A particle in a wavy disc with the harmonics 4, 5 and 6

A hard wall follows (1.25ρ cos t, ρ sin t), with ρ = 1 + 0.05 cos 4t + 0.05 cos 5t + 0.02 cos 6t. Bound the lowest eigenvalue λ of the continuum −∇² inside.

Bounds, including those on the sums u and v, are rounded outwards (lower ones down, upper ones up). Percentages come from the printed bounds.

The area is 1.253375π, so Faber–Krahn gives λ ≥ 4.614. In polar coordinates, these two sums solve −∇²ψ = k²ψ exactly, for k = 2.17 and 2.23:

u = J₀(2.17r) + 0.01 J₁(2.17r) cos θ + 0.26 J₂(2.17r) cos 2θ − 0.17 J₃(2.17r) cos 3θ + 0.66 J₄(2.17r) cos 4θ + 3.5 J₅(2.17r) cos 5θ + 6.4 J₆(2.17r) cos 6θ
v = J₀(2.23r) − 0.07 J₁(2.23r) cos θ + 0.22 J₂(2.23r) cos 2θ − 0.21 J₃(2.23r) cos 3θ + 0.52 J₄(2.23r) cos 4θ + 2.7 J₅(2.23r) cos 5θ + 4.6 J₆(2.23r) cos 6θ

Along the part of the wall that symmetry doesn't repeat, with each term rounded to four decimals and left out if that gives zero:

t | r, θ | u on the wall | v on the wall
0° | 1.400, 0.0° | −0.2727 + 0.0032 + 0.1265 − 0.0537 + 0.0905 + 0.1588 + 0.0780 = 0.1306 | −0.2986 − 0.0205 + 0.1069 − 0.0693 + 0.0773 + 0.1372 + 0.0647 = −0.0023
15° | 1.282, 12.1° | −0.1773 + 0.0041 + 0.1130 − 0.0369 + 0.0458 + 0.0537 + 0.0145 = 0.0169 | −0.2083 − 0.0267 + 0.0966 − 0.0480 + 0.0393 + 0.0466 + 0.0121 = −0.0884
30° | 1.087, 24.8° | 0.0240 + 0.0048 + 0.0715 − 0.0087 − 0.0064 − 0.0294 − 0.0167 = 0.0391 | −0.0101 − 0.0327 + 0.0620 − 0.0115 − 0.0055 − 0.0256 − 0.0140 = −0.0374
45° | 1.035, 38.7° | 0.0846 + 0.0043 + 0.0231 + 0.0127 − 0.0306 − 0.0410 − 0.0092 = 0.0439 | 0.0508 − 0.0294 + 0.0201 + 0.0167 − 0.0265 − 0.0358 − 0.0077 = −0.0118
60° | 1.089, 54.2° | 0.0214 + 0.0031 − 0.0348 + 0.0311 − 0.0323 + 0.0008 + 0.0162 = 0.0055 | −0.0126 − 0.0210 − 0.0302 + 0.0408 − 0.0279 + 0.0007 + 0.0136 = −0.0366
75° | 1.093, 71.5° | 0.0169 + 0.0017 − 0.0885 + 0.0271 + 0.0112 + 0.0539 + 0.0073 = 0.0296 | −0.0172 − 0.0114 − 0.0767 + 0.0355 + 0.0097 + 0.0470 + 0.0061 = −0.0070
90° | 1.030, 90.0° | 0.0909 − 0.1045 + 0.0332 − 0.0145 = 0.0051 | 0.0572 − 0.0909 + 0.0288 − 0.0121 = −0.0170
105° | 0.995, 108.5° | 0.1333 − 0.0018 − 0.0803 − 0.0218 + 0.0081 − 0.0351 + 0.0043 = 0.0067 | 0.1000 + 0.0123 − 0.0700 − 0.0287 + 0.0070 − 0.0307 + 0.0036 = −0.0065
120° | 1.036, 125.8° | 0.0838 − 0.0032 − 0.0331 − 0.0277 − 0.0272 − 0.0007 + 0.0122 = 0.0041 | 0.0500 + 0.0220 − 0.0288 − 0.0364 − 0.0235 − 0.0006 + 0.0103 = −0.0070
135° | 1.115, 141.3° | −0.0080 − 0.0040 + 0.0248 − 0.0150 − 0.0395 + 0.0575 − 0.0139 = 0.0019 | −0.0420 + 0.0273 + 0.0215 − 0.0197 − 0.0341 + 0.0501 − 0.0116 = −0.0085
150° | 1.190, 155.2° | −0.0888 − 0.0043 + 0.0770 + 0.0106 − 0.0086 + 0.0441 − 0.0277 = 0.0023 | −0.1221 + 0.0289 + 0.0663 + 0.0139 − 0.0074 + 0.0383 − 0.0231 = −0.0052
165° | 1.250, 167.9° | −0.1477 − 0.0043 + 0.1116 + 0.0351 + 0.0422 − 0.0481 + 0.0127 = 0.0015 | −0.1796 + 0.0283 + 0.0957 + 0.0457 + 0.0363 − 0.0418 + 0.0105 = −0.0049
180° | 1.275, 180.0° | −0.1712 − 0.0042 + 0.1236 + 0.0453 + 0.0678 − 0.1066 + 0.0472 = 0.0019 | −0.2024 + 0.0277 + 0.1057 + 0.0589 + 0.0582 − 0.0925 + 0.0393 = −0.0051

A fine grid with a bound on the second derivative proves u ≥ 0.0014 and v ≤ −0.0022 on the whole wall. As v(0) = 1, a nodal domain of v lies inside, so λ ≤ 2.23² = 4.9729. If u were negative somewhere inside, that nodal domain would have the level 2.17², and so by Faber–Krahn an area of at least 1.228π. For r ≤ 0.2, |Jₘ(x)| ≤ (x/2)ᵐ/m! gives u ≥ J₀(0.434) − 0.009 > 0. The remaining area 1.213375π is too small. So u is positive, and by Barta λ ≥ 2.17² = 4.7089. Linear programs for the coefficients, which must leave a margin for the gaps in the grid, give:

highest order | lower | upper | gap/upper | time
0 | 2.95 | 5.85 | 50% | 0.2 s
1 | 3.22 | 5.73 | 44% | 0.4 s
2 | 4.18 | 5.38 | 22% | 0.4 s
4 | 4.33 | 5.22 | 17% | 0.5 s
7 | 4.72 | 4.94 | 4.5% | 0.7 s
11 | 4.791 | 4.871 | 1.6% | 1.2 s
17 | 4.812 | 4.851 | 0.80% | 1.7 s

The best lower bound, 4.812, beats Faber–Krahn by 4.3%.